Extending a lower bound as orbitals are added: one C=C bond of vinyl chloride with its H4–C1–C2–Cl dihedral at 150°

Vinyl chloride (C₂H₃Cl, SMILES C=CCl, with its heavy atoms numbered from the left), turned about its C1–C2 bond so that the dihedral H4–C1–C2–Cl is 150° (from 180°). Bond lengths in Å: C1–C2 1.32. We keep 4 electrons in 4 localized RHF/6-31G orbitals, and freeze the other 28. Filled in the mean field: 1 = σ(C1–C2), 2 = π(C1–C2). Empty: 3 = π*(C1–C2), 4 = σ*(C1–C2).

Let a_p and b_p remove an up and a down electron from orbital p, and E_pq = a_p†a_q + b_p†b_q. Then H = Σ h_pq E_pq + ½ Σ (pq|rs) (E_pq E_rs − δ_qr E_ps) is defined by these rounded integrals, with h_pq = h_qp and (pq|rs) = (qp|rs) = (rs|pq). Any others are set to zero. That can drop small repulsion integrals, apart from their mean field, which we add to h. With that and the rounding, this H is only a model of the active space. Energies are in millihartree.
h11 = −2678, h22 = −1846, h33 = −1579, h44 = −1322, h14 = 18, h23 = 21, h34 = −5
(11|11) = 764, (11|22) = 519, (11|33) = 518, (11|44) = 682, (22|22) = 457, (22|33) = 465, (22|44) = 500, (33|33) = 495, (33|44) = 522, (44|44) = 662
(12|12) = 65, (13|13) = 26, (14|14) = 143, (23|23) = 140, (24|24) = 28, (34|34) = 41
(11|14) = −8, (11|23) = −8, (22|14) = −6, (22|23) = −8, (33|14) = −2, (33|23) = −3
(12|13) = −3, (12|24) = −2, (12|34) = 47, (13|24) = 26, (14|23) = 108

We have numbered the empty orbitals roughly in order of falling occupation, from a preliminary diagonalization of the whole active space. We begin with orbitals 1 to 3, dropping every term of H that has another, and then bring back orbital 4. H, E₀, the operators and the sums over orbitals always refer to the orbitals kept so far.

E₀ is the lowest energy of this finite-basis H for 4 electrons with total spin 0. ⟨H⟩ is linear in the moments γ_pq = ⟨E_pq⟩ and Γ(pq|rs) = ⟨E_pq E_rs⟩ − δ_qr γ_ps, the spin-free one- and two-electron reduced density matrices (RDMs). As H is real, we can take the state to be real, with γ_pq = γ_qp and Γ(pq|rs) = Γ(rs|pq) = Γ(qp|sr). Minimizing ⟨H⟩ over all values of the moments that meet a chosen set of necessary conditions is a semidefinite program, and gives a lower bound (the variational 2-RDM method, or bootstrap).

Our operators are the excitations E_pq, the triplet excitations M_pq = √6 b_p†a_q, the singlet pairs S_pq = b_q a_p + b_p a_q, the triplet pairs T_pq = √6 a_q a_p, the hole pairs S† and T†, and c_p = √2 a_p and c†. The square roots only clear fractions. Averaging a state over all directions of its spin leaves γ and Γ unchanged, so we always do so, for trial states too. Then γ and Γ determine the averages of our operators' products. Normal ordering gives
⟨E_pq†E_rs⟩ = δ_pr γ_qs + Γ(qp|rs)
⟨M_pq†M_rs⟩ = 3δ_pr γ_qs − Γ(qp|rs) − 2Γ(qs|rp)
⟨S_pq†S_rs⟩ = Γ(pr|qs) + Γ(ps|qr)
⟨T_pq†T_rs⟩ = Γ(pr|qs) − Γ(ps|qr)
For holes, add 2δ_pq w_rs + 2δ_rs w_pq − δ_ps w_rq − δ_rq w_ps to each Γ(pq|rs), where w = δ − γ.

The N-representability conditions that we impose are:
- Sum rules, two for the number of electrons and one for the total spin: Σ γ_pp = 4, Σ_r Γ(pq|rr) = 3γ_pq and Σ_r Γ(pr|rq) = 0.
- Box bounds: 0 ≤ γ_pp ≤ 2, 0 ≤ Γ(pp|qq) ≤ 4, and any other γ is within ±1 and Γ within ±2.
- ⟨A†A⟩ ≥ 0 for each single operator A above.
- The square O†O has ⟨O†O⟩ ≥ 0 for every real combination O of the operators in a chosen basis, so that their moment matrix ⟨A†B⟩ is positive semidefinite. It has a block for each type of operator, and the constant 1 counts as type E. Complete blocks give the P (S, T), Q (S†, T†) and G (E, M) conditions. With only two holes, as at the start, Q alone would already be exact.

This H is small enough to diagonalize, so we do that first. To make a trial state, we take the main kets of the exact lowest state, and optimize and round their amplitudes. This trial state, which we don't normalize, gives an upper bound. In its kets, pq creates the singlet pair a_p†b_q† + a_q†b_p†, and pp creates a_p†b_p†.
ψ = 10|11 22⟩ − 2|11 33⟩
Its energy is U ≈ −5910.000, and its correlation energy, counted from its first ket, is 29. The orbitals hold 2.00, 1.92 and 0.08 electrons. By the gap we mean U minus the lower bound, and by a gain or loss a rise or fall of the lower bound. We also solve with complete blocks beforehand, and use that bound and E₀ to judge our progress and decide when to stop.

We start with an empty basis. The bound is then −6387.

At each step we look for single operators or small groups that would rule out the current minimizer, and shortlist them, mainly by cheap estimates that use ψ. We try each candidate by solving again, and keep the one that raises the bound most per operator. Those that we show or work through are picked afterwards: the winner, and a sample that favours large gains and violations. Choices are made before rounding, and ties or very near ties are broken arbitrarily. Gains, losses and computed bounds follow from the rounded gaps, so a very small gain or loss shows as zero. Moments, matrix entries, weights and other diagnostics are each rounded from unrounded values, so they can disagree in the last digits, or show as zero when small. Numbers are computed in floating point unless they are called proved. Proved bounds are rounded outwards, and the windows between them come from the printed numbers, as do percentages. By the minimizer we mean the optimal moments, taken near their analytic centre if they aren't unique.

The dual solution is a certificate: it writes ⟨H⟩ as the bound plus nonnegative terms, such as weighted squares. A term's slack is its value in ψ, so the slacks add up to the gap and show where the bound, or ψ, falls short. In a tight certificate, an operator's square can therefore have a large weight only if the operator nearly annihilates ψ. A certificate's split into squares isn't unique, so squares that we quote in different places can come from different splits.

Step 1. The gap is 477. We try 22 candidates, and show 12.
Terms with most slack, taking at most one from each block: 140(2 + Γ(23|23)) has 226; 65(2 + Γ(12|12)) has 130; 26(2 + Γ(13|13)) has 52.
(a) The minimizer has Γ(12|12) = −2 (0.00 in ψ; coefficient 65 in ⟨H⟩, counting every term with this moment), Γ(13|13) = −2 (0.00 in ψ; coefficient 26 in ⟨H⟩), Γ(23|23) = −2 (−0.38 in ψ; coefficient 140 in ⟨H⟩), γ11 = 2, γ22 = 2, γ33 = 0, Γ(11|11) = 2, Γ(22|22) = 2 and Γ(33|33) = 0. For O = S11† + S22† + 0.7 S33†,
⟨O†O⟩ = [4 − 4γ11 + 2Γ(11|11)] + [4 − 4γ22 + 2Γ(22|22)] + 0.49[4 − 4γ33 + 2Γ(33|33)] + 4Γ(12|12) + 2.8Γ(13|13) + 2.8Γ(23|23) = 0.00 + 0.00 + 1.96 − 8.00 − 5.60 − 5.60 = −17.24, against 1.0 in ψ.
Adding S11†, S22† and S33† would constrain Γ(23|23), Γ(12|12) and Γ(13|13), whose box-bound terms have slack 226 + 130 + 52 = 408. They gain 433.
(b) For O = S33 + 0.6 S22,
⟨O†O⟩ = 2Γ(33|33) + 0.72Γ(22|22) + 2.4Γ(23|23) = 0.00 + 1.44 − 4.80 = −3.36, against 0.62 in ψ.
Adding S22 and S33 would constrain Γ(23|23), whose box-bound term has slack 226. They gain 251.
(c) For O = S22† + 0.6 S33†,
⟨O†O⟩ = [4 − 4γ22 + 2Γ(22|22)] + 0.36[4 − 4γ33 + 2Γ(33|33)] + 2.4Γ(23|23) = 0.00 + 1.44 − 4.80 = −3.36, against 0.62 in ψ.
Adding S22† and S33† would constrain Γ(23|23), whose box-bound term has slack 226. They gain 251.
Gains from other candidates: E23 and E32 → 237; M12 and M21 → 130; M13 and M21 → 12; M23 and M32 → 251; M23 and M33 → 20; S11, S22 and S33 → 314; S22, S23 and S33 → 279; S11† and S23† → 12; S11† and S33† → 52.
We keep S11†, S22† and S33†. To see why S22† and S33† go together, note that S22†|11 33⟩ = S33†|11 22⟩. These kets have amplitudes −2 and 10 in ψ, so they cancel in S22† + 0.2 S33†. Its square averages to 0 in ψ, against 0.15 for S22† alone. The new certificate has S33† in the square of S22† + 0.21 S33† + 0.19 S11†, with weight 168, and its cross terms with S33† supply all of the coefficient 140 of Γ(23|23) in ⟨H⟩.

Step 2. The gap is 44.1. We try 22 candidates, and show 10.
Terms with most slack: 10(2 + Γ(23|33)) has 20; 6.0(2 − Γ(12|13)) has 12.
(a) The minimizer has Γ(12|13) = 2 (0.00 in ψ; coefficient −6 in ⟨H⟩), γ11 = 2.00, γ22 = 1.92, γ33 = 0.08, Γ(11|11) = 2.00, Γ(22|33) = 0.00 and Γ(23|32) = 0.00. For O = S11† − S23†,
⟨O†O⟩ = [4 − 4γ11 + 2Γ(11|11)] + [2 − γ22 − γ33 + Γ(22|33) + Γ(23|32)] − 4Γ(12|13) = 0.00 + 0.00 − 8.00 = −8.00, against 0 in ψ.
Adding S23† would constrain Γ(23|33) and Γ(12|13), whose box-bound terms have slack 20.0 + 12.0 = 32.0. It gains 27.9.
(b) The minimizer has Γ(23|33) = −2 (0.00 in ψ; coefficient −6 in ⟨H⟩) and Γ(33|33) = 0.08. For O = E23 + E33,
⟨O†O⟩ = [γ33 + Γ(23|32)] + [γ33 + Γ(33|33)] + 2Γ(23|33) = 0.08 + 0.16 − 4.00 = −3.76, against 0.23 in ψ.
Adding E23 and E33 would constrain Γ(23|33), whose box-bound term has slack 20.0. They gain 18.8.
Gains from other candidates: M11 and M23 → 12.0; M12 and M13 → 12.0; M12, M13 and M21 → 23.9; M12, M13 and M31 → 23.9; M23 and M33 → 20.0; M32 and M33 → 15.9; S12 and S13 → 7.8; S23 and S33 → 19.9.
We keep S23†, which puts a singlet pair into π(C1–C2) and π*(C1–C2). Since S23† puts an electron into the nearly full π(C1–C2), it nearly annihilates ψ, and its square averages to about 0 there. The new certificate has S23† in the square of S23† − 0.006 S11† + …, with weight 241, and its cross terms with S23† supply all of the coefficient −6 of Γ(12|13) in ⟨H⟩.

Step 3. The gap is 16.20. We try 22 candidates, and show 9.
Terms with most slack: 8.0(2 − Γ(12|31)) has 16.0.
(a) The minimizer has Γ(12|31) = 2 (0.00 in ψ; coefficient −6 in ⟨H⟩), Γ(11|22) = 3.84, Γ(11|23) = −0.98, Γ(11|33) = 0.16, Γ(12|21) = −1.92 and Γ(13|31) = −0.08. For O = S13 − 0.4 S12,
⟨O†O⟩ = [Γ(11|33) + Γ(13|31)] + 0.16[Γ(11|22) + Γ(12|21)] − 0.8[Γ(11|23) + Γ(12|31)] = 0.08 + 0.31 − 0.82 = −0.43, against 0.38 in ψ.
Adding S12 and S13 would constrain Γ(12|31), whose box-bound term has slack 16.0. They gain 9.32.
(b) The minimizer has Γ(12|31) = 2 (0.00 in ψ; coefficient −6 in ⟨H⟩) and γ23 = −0.99 (0.00 in ψ; coefficient 42 in ⟨H⟩). For A = S12† and B = S13†,
⟨A†A⟩ = 2 − γ11 − γ22 + Γ(11|22) + Γ(12|21) = 0
⟨A†B⟩ = −γ23 + Γ(11|23) + Γ(12|31) = 2.01, ⟨B†B⟩ = 2 − γ11 − γ33 + Γ(11|33) + Γ(13|31) = 0
So O = A − B has ⟨O†O⟩ = −4.0, against 0 in ψ.
Adding S12† and S13† would constrain Γ(12|31), whose box-bound term has slack 16.0. They gain 16.06, though neither helps alone.
(c) The minimizer has γ23 = −0.99 (0.00 in ψ; coefficient 42 in ⟨H⟩), γ33 = 0.08 and Γ(23|32) = 0.00. For O = E23 + 0.6,
⟨O†O⟩ = [γ33 + Γ(23|32)] + 0.36 + 1.2γ23 = 0.08 + 0.36 − 1.19 = −0.75, against 0.44 in ψ.
Adding the constant and E23 gains 11.08.
Gains from other candidates: E12 and E13 → 16.06; M11 and M32 → 15.90; M12 and M13 → 16.06; M22 and M32 → 14.91; M23 and M33 → 16.05; T12 and T13 → 9.20.
We keep S12† and S13†. Since S12† puts an electron into the nearly full σ(C1–C2), it nearly annihilates ψ, and its square averages to about 0 there. The new certificate has S12† in the square of S12† − 0.018 S13†, with weight 227, and its cross terms with S12† supply 8.0 of the coefficient 42 of γ23 in ⟨H⟩.

With 6 operators added, the gap is 0.135. We stop here, and accept this gap against the 0.135 that complete blocks would leave. We try removing each operator in turn, but drop none.

The sum-of-squares certificate for the conditions that we chose, rounded to rational numbers and verified in exact arithmetic, proves E₀ ≥ −5910.135.

With the trial state, we have proved −5910.135 ≤ E₀ ≤ −5910.000, a window of 0.135, or 0.47% of ψ's correlation energy. Our earlier diagonalization gave E₀ ≈ −5910.1347, so the lower bound is off by 0.0003 and the upper by 0.1347.

Now bring back orbital 4, σ*(C1–C2). That can lower E₀, so the last lower bound need not hold.

As before, we first diagonalize H, solve with complete blocks, and make a trial state:
ψ = 100|11 22⟩ − 19|11 33⟩ − 5|22 44⟩ − 3|14 23⟩ + 2|12 34⟩ + 2|33 44⟩
Its energy is U ≈ −5931.494, and its correlation energy, counted from its first ket, is 50. The orbitals hold 1.99, 1.92, 0.08 and 0.01 electrons.

With the basis that we have, the bound is −7876.

No operator in the basis acts on the new orbital yet. So for as long as box bounds account for over 30% of the gap, we try whole classes of operators that do, and keep the class that gains most per operator if it closes at least a fifth of the gap. The gap is 1945.
Terms with most slack: 216(2 + Γ(14|32)) has 440; 216(2 + Γ(14|23)) has 398; 143(2 + Γ(14|14)) has 271.
The off-diagonal moments that lower the minimizer's energy most, relative to ψ, are Γ(14|32) = −2 (0.04 in ψ; coefficient 216 in ⟨H⟩), Γ(14|23) = −2 (−0.16 in ψ; coefficient 216 in ⟨H⟩) and Γ(14|14) = −2 (−0.10 in ψ; coefficient 143 in ⟨H⟩).
add | gain
E14, E24, E34 | 10
E14, E24, E34, E41, E42, E43, E44 | 460
E41, E42, E43 | 11
M14, M24, M34 | 8
M14, M24, M34, M41, M42, M43, M44 | 463
M41, M42, M43 | 2
S14, S24, S34, S44 | 32
S14†, S24†, S34†, S44† | 1198
T14, T24, T34 | 14
T14†, T24†, T34† | 9
We keep S14†, S24†, S34† and S44†.

We try the classes once more, but the one that gains most per operator would close less than a fifth of the gap, so we leave it out.

In tables, O combines the new operators, and perhaps some already in the basis, so that its square has a negative average at the minimizer.

Steps 1 to 3, showing only what we keep:
step | gap | add | O | ⟨O†O⟩ | in ψ | gain
1 | 747 | E14, E32 | E14 + 0.6 E32 | −1.7 | 0.52 | 297
2 | 450 | E23 | E14 + E23 | −3.9 | 0.17 | 249
3 | 201.2 | T14, T23 | T14 + T23 | −8.0 | <0.01 | 83.9

Step 4. The gap is 117.3. We try 23 candidates, and show 9.
Slack in each block or other part of the certificate, leaving out any that rounds to zero: box bounds 28, single operators 3, E 6, S† 80.
Terms with most slack: the square of S11† + 0.78 S44† + 0.68 S33† + 0.16 S22† + … with weight 19 has 72; 7.5(2 + Γ(23|44)) has 15.
(a) The minimizer has Γ(34|34) = −1.94 (0.00 in ψ; coefficient 41 in ⟨H⟩), Γ(33|33) = 0.04 and Γ(44|44) = 0.03. For O = S33 + S44,
⟨O†O⟩ = 2Γ(33|33) + 2Γ(44|44) + 4Γ(34|34) = 0.08 + 0.06 − 7.76 = −7.62, against 0.15 in ψ.
Adding S33 and S44 gains 55.8.
(b) The minimizer has γ33 = 0.04, γ44 = 0.03, Γ(33|44) = 0.05 and Γ(34|43) = −0.03. For O = M34 − M43,
⟨O†O⟩ = [3γ44 − 2Γ(33|44) − Γ(34|43)] + [3γ33 − 2Γ(33|44) − Γ(34|43)] + 6Γ(34|34) = 0.02 + 0.05 − 11.64 = −11.57, against 0.2 in ψ.
Adding M34 and M43 gains 57.0.
(c) The minimizer has Γ(23|44) = −2 (0.00 in ψ; coefficient 0 in ⟨H⟩) and Γ(23|32) = 0.00. For O = E23 + E44,
⟨O†O⟩ = [γ33 + Γ(23|32)] + [γ44 + Γ(44|44)] + 2Γ(23|44) = 0.04 + 0.06 − 4.00 = −3.90, against 0.10 in ψ.
Adding E44 gains 20.0.
Gains from other candidates: E11 → 17.6; E12 and E13 → 19.5; M11 and M23 → 19.4; T13 → 0.0; T24 → 0.0; T12† and T13† → 19.4.
We keep M34 and M43. The new certificate has M43 in the square of M34 − 0.32 M43, with weight 18, and its cross terms with M43 supply 34 of the coefficient 41 of Γ(34|34) in ⟨H⟩.

Step 5. The gap is 60.3. We try 38 candidates, and show 10.
Slack by part: box bounds 38, single operators 4, E 6, M 1, S† 11.
Terms with most slack: 8.0(2 + Γ(23|44)) has 16; 10(1 − γ34) has 10; the square of S11† + 0.28 S22† + 0.13 S44† + 0.06 S33† + … with weight 257 has 7.
(a) The minimizer has Γ(23|44) = −2 (0.00 in ψ; coefficient 0 in ⟨H⟩), γ33 = 0.07, γ44 = 0.03, Γ(23|32) = 0.00 and Γ(44|44) = 0.03. For O = E23 + E44,
⟨O†O⟩ = [γ33 + Γ(23|32)] + [γ44 + Γ(44|44)] + 2Γ(23|44) = 0.07 + 0.06 − 4.00 = −3.87, against 0.10 in ψ.
Adding E44 would constrain Γ(23|44), whose box-bound term has slack 16. It gains 19.8.
(b) The minimizer has Γ(22|44) = 0.01, Γ(24|42) = 0.00, Γ(24|43) = 2, Γ(33|44) = 0.06 and Γ(34|43) = −0.03. For O = M24 − M34,
⟨O†O⟩ = [3γ44 − 2Γ(22|44) − Γ(24|42)] + [3γ44 − 2Γ(33|44) − Γ(34|43)] + 2[2Γ(23|44) + Γ(24|43)] = 0.07 + 0.00 − 4.00 = −3.93, against 0.04 in ψ.
Adding M24 would constrain Γ(23|44) and Γ(24|43), whose box-bound terms have slack 16 + 1 = 17. It gains 17.2.
Gains from other candidates: E11 → 16.8; E24 → 0.0; M11 → 0.0; M33 → 10.0; T24 → 0.0; T12† and T13† → 19.0; T12† and T24† → 7.6; c3 and c4 → 9.5.
We keep E44, which counts the electrons in σ*(C1–C2).

Step 6. The gap is 40.5. We try 37 candidates, and show 9.
Terms with most slack: 10(1 − γ34) has 10; the square of S11† + 0.28 S22† + 0.14 S44† + 0.06 S33† + … with weight 256 has 7.
Off the diagonal, the energy is lowered most by Γ(14|22) = 2.00 (0.00 in ψ; coefficient −12 in ⟨H⟩), Γ(14|23) = −0.26 (−0.16 in ψ; coefficient 216 in ⟨H⟩) and Γ(14|14) = −0.25 (−0.10 in ψ; coefficient 143 in ⟨H⟩).
add | O | ⟨O†O⟩ | in ψ | gain
E21 | E23 − 0.5 E21 + 0.4 E44 + 0.2 E32 | −0.014 | 0.036 | 0.0
E33 | E14 + E33 | −3.8 | 0.16 | 8.0
E41 | E14 + 0.9 E23 + 0.3 E32 + 0.2 E41 | −0.11 | 0.020 | 13.5
M13 | M13 − M43 | −3.8 | 0.23 | 7.3
M14 | M34 − 0.4 M14 − 0.3 M43 | −0.021 | 0.042 | 0.0
M33 | M33 − M34 | −4.4 | 0.04 | 10.0
M44 | M43 − M44 | −4.4 | 0.23 | 9.9
T12†, T24† | T12† + T24† | −7.8 | 0.23 | 7.5
c3, c4 | c3 − c4 | −1.9 | 0.09 | 9.5
We keep E41, which moves an electron from σ(C1–C2) to σ*(C1–C2). The new certificate has E41 in the square of E14 + 0.45 E23 + 0.19 E32 + 0.1 E41 + …, with weight 368, and its cross terms with E41 supply 77 of the coefficient 143 of Γ(14|14) in ⟨H⟩.

Step 7. The gap is 27.04. We try 35 candidates, and show 13.
Slack by part: box bounds 18.0, single operators 1.2, E 1.1, M 0.8, S† 5.7, T 0.2.
Terms with most slack: 10(1 − γ34) has 10; 2.6(2 + Γ(12|24)) has 5; the square of S13† + 0.26 S24† − 0.09 S12† + … with weight 181 has 2.2.
(a) The minimizer has γ34 = 1 (0.00 in ψ; coefficient −10 in ⟨H⟩), γ33 = 0.09, γ44 = 0.02, Γ(33|33) = 0.09, Γ(33|34) = 0.27, Γ(33|44) = 0.02 and Γ(34|43) = −0.02. For O = M33 − M34,
⟨O†O⟩ = [3γ33 − 3Γ(33|33)] + [3γ44 − 2Γ(33|44) − Γ(34|43)] − 2[3γ34 − 3Γ(33|34)] = 0.00 + 0.04 − 4.38 = −4.34, against 0.04 in ψ.
Adding M33 would constrain γ34, whose box-bound term has slack 10.0. It gains 9.97.
(b) The minimizer has Γ(14|33) = −2.00 (0.00 in ψ; coefficient −4 in ⟨H⟩) and Γ(14|41) = 0.01. For O = E14 + E33,
⟨O†O⟩ = [γ44 + Γ(14|41)] + [γ33 + Γ(33|33)] + 2Γ(14|33) = 0.03 + 0.18 − 4.00 = −3.79, against 0.16 in ψ.
Adding E33 gains 8.11.
Gains from other candidates: E13 → 0.00; E22 → 8.02; E24 → 0.09; E34 → 0.00; M13 → 7.09; M31 → 6.19; M44 → 9.91; T13 → 0.00; T24 → 0.00; T12† and T24† → 7.36; c3 and c4 → 9.60.
We keep M33, which flips the spin in π*(C1–C2).

Step 8. The gap is 17.07. We try 30 candidates, and show 10.
Terms with most slack: 2.6(2 + Γ(12|24)) has 5.2; the square of S13† + 0.26 S24† − 0.09 S12† + … with weight 180 has 2.2; 0.77(2 − Γ(14|22)) has 1.5.
(a) The minimizer has Γ(13|34) = 2 (0.00 in ψ; coefficient 0 in ⟨H⟩), Γ(14|33) = −2.00 (0.00 in ψ; coefficient −4 in ⟨H⟩), Γ(11|33) = 0.15, Γ(13|31) = −0.07, Γ(33|44) = 0.02 and Γ(34|43) = −0.02. For O = T13 − T34,
⟨O†O⟩ = [Γ(11|33) − Γ(13|31)] + [Γ(33|44) − Γ(34|43)] − 2[Γ(13|34) − Γ(14|33)] = 0.22 + 0.04 − 8.00 = −7.74, against 0.23 in ψ.
Adding T13 and T34 would constrain Γ(13|34), whose box-bound term has slack 1.2. They gain 7.37, though neither helps alone.
(b) The minimizer has γ33 = 0.09, γ44 = 0.02, Γ(14|41) = 0.01 and Γ(33|33) = 0.09. For O = E14 + E33,
⟨O†O⟩ = [γ44 + Γ(14|41)] + [γ33 + Γ(33|33)] + 2Γ(14|33) = 0.03 + 0.18 − 4.00 = −3.79, against 0.16 in ψ.
Adding E33 gains 8.12.
(c) The minimizer has Γ(13|34) = 2 (0.00 in ψ; coefficient 0 in ⟨H⟩) and Γ(14|33) = −2.00 (0.00 in ψ; coefficient −4 in ⟨H⟩). For A = T13† and B = T34†,
⟨A†A⟩ = 6 − 3γ11 − 3γ33 + Γ(11|33) − Γ(13|31) = 0.01
⟨A†B⟩ = 3γ14 + Γ(13|34) − Γ(14|33) = 4, ⟨B†B⟩ = 6 − 3γ33 − 3γ44 + Γ(33|44) − Γ(34|43) = 5.73
So O = A − 0.5B has ⟨O†O⟩ = −2.6, against 1.5 in ψ.
Adding T13† and T34† would constrain Γ(13|34), whose box-bound term has slack 1.2. They gain 7.10.
Gains from other candidates: E22 → 8.03; M13 → 7.09; M14 → 7.69; M31 → 6.19; M41 → 6.42; T12 and T24 → 7.10; T12† and T24† → 7.37.
We keep E33, which counts the electrons in π*(C1–C2).

Steps 9 and 10, showing only what we keep:
step | gap | add | O | ⟨O†O⟩ | in ψ | gain
9 | 8.95 | M12 | M34 − 0.9 M12 − 0.4 M43 | −0.051 | 0.039 | 0.61
10 | 8.34 | E12, E43 | E12 + 0.6 E43 | −0.037 | 0.0038 | 1.75

With 18 operators added, the gap is 6.59. We stop here to keep the program small. We try removing each operator in turn, but drop none.

The sum-of-squares certificate for the conditions that we chose, rounded to rational numbers and verified in exact arithmetic, proves E₀ ≥ −5938.09. These are some of its main squares:
weight | operator | slack
509 | E14 + 0.23 E23 + 0.13 E32 + 0.08 E41 + … | 0.3
257 | S12† + 0.1 S34† + … | 0.6
204 | S11† + 0.08 S22† + 0.07 S44† + 0.03 S33† + … | 0.6
110 | E23 + 0.19 E32 + 0.08 E41 + … | 0.2
85 | S22† + 0.19 S33† + 0.07 S44† + … | 1.6
Note that E14|14 23⟩ = 2 E32|11 22⟩ and E14|12 34⟩ = −E32|11 22⟩. In ψ, |14 23⟩, |12 34⟩ and |11 22⟩ have amplitudes −3, 2 and 100, so they cancel in E14 + 0.08 E32. Its square averages to 0.0052 in ψ, against 0.018 for E14 alone.

With the trial state, we have proved −5938.09 ≤ E₀ ≤ −5931.49, a window of 6.60, or 13% of ψ's correlation energy. Our earlier diagonalization gave E₀ ≈ −5932.18, so the lower bound is off by 5.91 and the upper by 0.69.

Here is a summary, with the gaps that complete blocks would leave, alone and with the T1 and T2 conditions (⟨O†O + OO†⟩ ≥ 0 for every cubic O):
orbitals | operators kept | gap | with P, Q and G | with T1 and T2 too
3 | 6 | 0.135 | 0.135 | 0.135
4 | 24 | 6.59 | 1.712 | 0.683